A sum of squares for two coupled anharmonic coordinates

(a) A particle in two dimensions has H = −∇² + V with V = x⁴/4 + x²y²/4 + y⁴/2 + y²/2 (ħ²/2m = 1). E₀ is its lowest energy. Enclose E₀ between a sum of squares and a Gaussian.
(b) As in (a), with V = x⁴ + x²y²/4 + y⁴/2 + y²/2.
(c) As in (a), with V = 9x⁴ + x²y²/4 + y⁴/2 + y²/2.

Bounds are rounded outwards (lower ones down, upper ones up). Gaps and percentages come from the rounded numbers as printed.

(a) For any real vector field W, H = ΣAᵢ†Aᵢ + U with Aᵢ = ∂ᵢ + Wᵢ and U = V + div W − |W|². So E₀ ≥ min U.

W = (2x/3, 2y/3) has div W = 4/3 and |W|² = 4x²/9 + 4y²/9, so
  U = x⁴/4 + x²y²/4 + y⁴/2 − 4x²/9 + y²/18 + 4/3
    = (1/4)(x² + y²/2 − 8/9)² + (7/16)(y² + 20/63)² + 619/567
and E₀ ≥ 619/567 > 1.091.

W = (2x/3, y) has div W = 5/3 and |W|² = 4x²/9 + y², so
  U = x⁴/4 + x²y²/4 + y⁴/2 − 4x²/9 − y²/2 + 5/3
    = (1/4)(x² + y²/2 − 8/9)² + (7/16)(y² − 20/63)² + 808/567
and E₀ ≥ 808/567 > 1.425.

Upper bound. Let ψ² be Gaussian with variances (α, β) and mean 0, so that its kinetic energy is 1/(4α) + 1/(4β). Here ⟨V⟩ = 3α²/4 + αβ/4 + 3β²/2 + β/2. With α = 3/5 and β = 2/5, E₀ ≤ (5/12 + 5/8) + (27/100 + 3/50 + 6/25 + 1/5) = 1087/600 < 1.812.

So 1.425 ≤ E₀ ≤ 1.812, a gap of 22% of the zero-point energy. Numerically (uncertified) E₀ ≈ 1.7763. On the same scale the lower bounds 1.091 and 1.425 miss it by 39% and 20%, and the upper by 2.0%.

(b) W = (x, y) has div W = 2 and |W|² = x² + y², so
  U = x⁴ + x²y²/4 + y⁴/2 − x² − y²/2 + 2
    = (x² + y²/8 − 1/2)² + (31/64)(y² − 12/31)² + 52/31
and E₀ ≥ 52/31 > 1.677.

Upper bound. Here ⟨V⟩ = 3α² + αβ/4 + 3β²/2 + β/2. With α = 1/3 and β = 1/3, E₀ ≤ (3/4 + 3/4) + (1/3 + 1/36 + 1/6 + 1/6) = 79/36 < 2.195.

So 1.677 ≤ E₀ ≤ 2.195, a gap of 24% of the zero-point energy. Numerically (uncertified) E₀ ≈ 2.1496. On the same scale the lower bound misses it by 22%, and the upper by 2.1%.

(c) W = (x, y) has div W = 2 and |W|² = x² + y², so
  U = 9x⁴ + x²y²/4 + y⁴/2 − x² − y²/2 + 2
    = 9(x² + y²/72 − 1/18)² + (287/576)(y² − 20/41)² + 76/41
and E₀ ≥ 76/41 > 1.85.

W = (2x, y) has div W = 3 and |W|² = 4x² + y², so
  U = 9x⁴ + x²y²/4 + y⁴/2 − 4x² − y²/2 + 3
    = 9(x² + y²/72 − 2/9)² + (287/576)(y² − 128/287)² + 705/287
and E₀ ≥ 705/287 > 2.45.

Upper bound. Here ⟨V⟩ = 27α² + αβ/4 + 3β²/2 + β/2. With α = 1/6 and β = 1/3, E₀ ≤ (3/2 + 3/4) + (3/4 + 1/72 + 1/6 + 1/6) = 241/72 < 3.35.

So 2.45 ≤ E₀ ≤ 3.35, a gap of 27% of the zero-point energy. Numerically (uncertified) E₀ ≈ 3.277. On the same scale the lower bounds 1.85 and 2.45 miss it by 44% and 25%, and the upper by 2.2%.